Local energies for hard-core bosons on a graph of five sites and five bonds

The bonds ⟨ij⟩ are 1–2, 1–3, 2–4, 3–4, 4–5. N bosons, at most one to a site, have H = Σ [V nᵢnⱼ − t(bᵢ†bⱼ + bⱼ†bᵢ)]. Enclose the lowest eigenvalue E₀ for
  (a) N = 3; t = 1; V = 4
  (b) N = 3; t = 2; V = 3
  (c) N = 3; t = 1; V = −4

Bounds are rounded outwards (lower ones down, upper ones up). Percentages come from the rounded numbers as printed.

(a) No off-diagonal element is positive, so by Perron–Frobenius some ground state is nonnegative and has every symmetry. Up to the site permutation (2 3), the amplitudes (with their weights) are ψ₁ on 11100 (1), ψ₂ on 11010 (2), ψ₃ on 11001 (2), ψ₄ on 10011 (1), ψ₅ on 01110 (1), ψ₆ on 01101 (1), ψ₇ on 01011 (2). The weight w counts the configurations that share an amplitude. H is symmetric for the squared norm Σ wψ², and ⟨H⟩ = Σ wψ(Hψ)/Σ wψ². On the amplitudes, H acts as
  (Hψ)₁ = 8ψ₁ − 2ψ₂
  (Hψ)₂ = −ψ₁ + 8ψ₂ − ψ₃ − ψ₅
  (Hψ)₃ = −ψ₂ + 4ψ₃ − ψ₄ − ψ₆
  (Hψ)₄ = −2ψ₃ + 4ψ₄ − 2ψ₇
  (Hψ)₅ = −2ψ₂ + 8ψ₅ − ψ₆
  (Hψ)₆ = −2ψ₃ − ψ₅ − 2ψ₇
  (Hψ)₇ = −ψ₄ − ψ₆ + 8ψ₇
The row sums are 6, 5, 1, 0, 5, −5, 6, so E₀ ≥ −5 (Gershgorin).

For any positive ψ, the lowest level is a weighted average of the entry-by-entry ratios Hψ/ψ, as the overlap of ψ with that nonnegative ground state shows. So the least ratio is a lower bound (Barta), while ⟨H⟩ is an upper bound. ψ = (1, 1, 2, 2, 1, 6, 1) gives Hψ = (6, 4, −1, 2, 0, −7, 0), with ratios of about 6, 4, −0.5, 1, 0, −1.17, 0. The least gives E₀ ≥ −7/6 ≥ −1.1667, and ⟨H⟩ = (6 + 8 − 4 + 4 − 42)/(1 + 2 + 8 + 4 + 1 + 36 + 2) = −14/27 ≤ −0.5185.

ψ = (1, 1, 2, 2, 1, 7, 1) gives Hψ = (6, 4, −2, 2, −1, −7, −1), with ratios 6, 4, −1, 1, −1, −1, −1. The least gives E₀ ≥ −1, and ⟨H⟩ = (6 + 8 − 8 + 4 − 1 − 49 − 2)/(1 + 2 + 8 + 4 + 1 + 49 + 2) = −42/67 ≤ −0.6268.

ψ = (1, 4, 22, 14, 11, 89, 12) gives Hψ = (0, −2, −19, −12, −9, −79, −7), with ratios of about 0, −0.5, −0.86, −0.86, −0.82, −0.89, −0.58. The least gives E₀ ≥ −79/89 ≥ −0.8877, and ⟨H⟩ = (−16 − 836 − 168 − 99 − 7031 − 168)/(1 + 32 + 968 + 196 + 121 + 7921 + 288) = −8318/9527 ≤ −0.8730.

Hence −0.8877 ≤ E₀ ≤ −0.8730, a gap of 1.7% of the trial energy's depth below the best unsymmetrized configuration (at 0). Numerically (uncertified) E₀ ≈ −0.8735, so the lower bound has 97% of the slack.

(b) Now
  (Hψ)₁ = 6ψ₁ − 4ψ₂
  (Hψ)₂ = −2ψ₁ + 6ψ₂ − 2ψ₃ − 2ψ₅
  (Hψ)₃ = −2ψ₂ + 3ψ₃ − 2ψ₄ − 2ψ₆
  (Hψ)₄ = −4ψ₃ + 3ψ₄ − 4ψ₇
  (Hψ)₅ = −4ψ₂ + 6ψ₅ − 2ψ₆
  (Hψ)₆ = −4ψ₃ − 2ψ₅ − 4ψ₇
  (Hψ)₇ = −2ψ₄ − 2ψ₆ + 6ψ₇
The row sums are 2, 0, −3, −5, 0, −10, 2, so E₀ ≥ −10.

ψ = (1, 2, 3, 3, 2, 6, 2) gives Hψ = (−2, 0, −13, −11, −8, −24, −6), with ratios of about −2, 0, −4.33, −3.67, −4, −4, −3. The least gives E₀ ≥ −13/3 ≥ −4.3334, and ⟨H⟩ = (−2 − 78 − 33 − 16 − 144 − 24)/(1 + 8 + 18 + 9 + 4 + 36 + 8) = −99/28 ≤ −3.5357.

ψ = (1, 2, 5, 5, 3, 10, 3) gives Hψ = (−2, −6, −19, −17, −10, −38, −12), with ratios of about −2, −3, −3.8, −3.4, −3.33, −3.8, −4. The least gives E₀ ≥ −4, and ⟨H⟩ = (−2 − 24 − 190 − 85 − 30 − 380 − 72)/(1 + 8 + 50 + 25 + 9 + 100 + 18) = −783/211 ≤ −3.7109.

ψ = (6, 14, 39, 38, 22, 79, 24) gives Hψ = (−20, −50, −145, −138, −82, −296, −90), with ratios of about −3.33, −3.57, −3.72, −3.63, −3.73, −3.75, −3.75. The least gives E₀ ≥ −15/4 = −3.75, and ⟨H⟩ = (−120 − 1400 − 11310 − 5244 − 1804 − 23384 − 4320)/(36 + 392 + 3042 + 1444 + 484 + 6241 + 1152) ≤ −3.7199.

Hence −3.75 ≤ E₀ ≤ −3.7199, a gap of 0.81% of the trial energy's depth below the best unsymmetrized configuration (at 0). Numerically E₀ ≈ −3.7204, so the lower bound has 98% of the slack.

(c) Now
  (Hψ)₁ = −8ψ₁ − 2ψ₂
  (Hψ)₂ = −ψ₁ − 8ψ₂ − ψ₃ − ψ₅
  (Hψ)₃ = −ψ₂ − 4ψ₃ − ψ₄ − ψ₆
  (Hψ)₄ = −2ψ₃ − 4ψ₄ − 2ψ₇
  (Hψ)₅ = −2ψ₂ − 8ψ₅ − ψ₆
  (Hψ)₆ = −2ψ₃ − ψ₅ − 2ψ₇
  (Hψ)₇ = −ψ₄ − ψ₆ − 8ψ₇
The row sums are −10, −11, −7, −8, −11, −5, −10, so E₀ ≥ −11.

ψ = (4, 4, 1, 1, 4, 1, 1) gives Hψ = (−40, −41, −10, −8, −41, −8, −10), with ratios −10, −10.25, −10, −8, −10.25, −8, −10. The least gives E₀ ≥ −41/4 = −10.25, and ⟨H⟩ = (−160 − 328 − 20 − 8 − 164 − 8 − 20)/(16 + 32 + 2 + 1 + 16 + 1 + 2) = −354/35 ≤ −10.1142.

ψ = (15, 16, 4, 3, 16, 3, 3) gives Hψ = (−152, −163, −38, −26, −163, −30, −30), with ratios of about −10.13, −10.19, −9.5, −8.67, −10.19, −10, −10. The least gives E₀ ≥ −163/16 = −10.1875, and ⟨H⟩ = (−2280 − 5216 − 304 − 78 − 2608 − 90 − 180)/(225 + 512 + 32 + 9 + 256 + 9 + 18) ≤ −10.1376.

ψ = (79, 85, 18, 10, 86, 15, 12) gives Hψ = (−802, −863, −182, −100, −873, −146, −121), with ratios of about −10.15, −10.15, −10.11, −10, −10.15, −9.73, −10.08. The least gives E₀ ≥ −863/85 ≥ −10.1530, and ⟨H⟩ = (−63358 − 146710 − 6552 − 1000 − 75078 − 2190 − 2904)/(6241 + 14450 + 648 + 100 + 7396 + 225 + 288) = −6768/667 ≤ −10.1469.

Hence −10.1530 ≤ E₀ ≤ −10.1469, a gap of 0.28% of the trial energy's depth below the best unsymmetrized configuration (at −8). Numerically E₀ ≈ −10.14724, so the lower bound has 94% of the slack.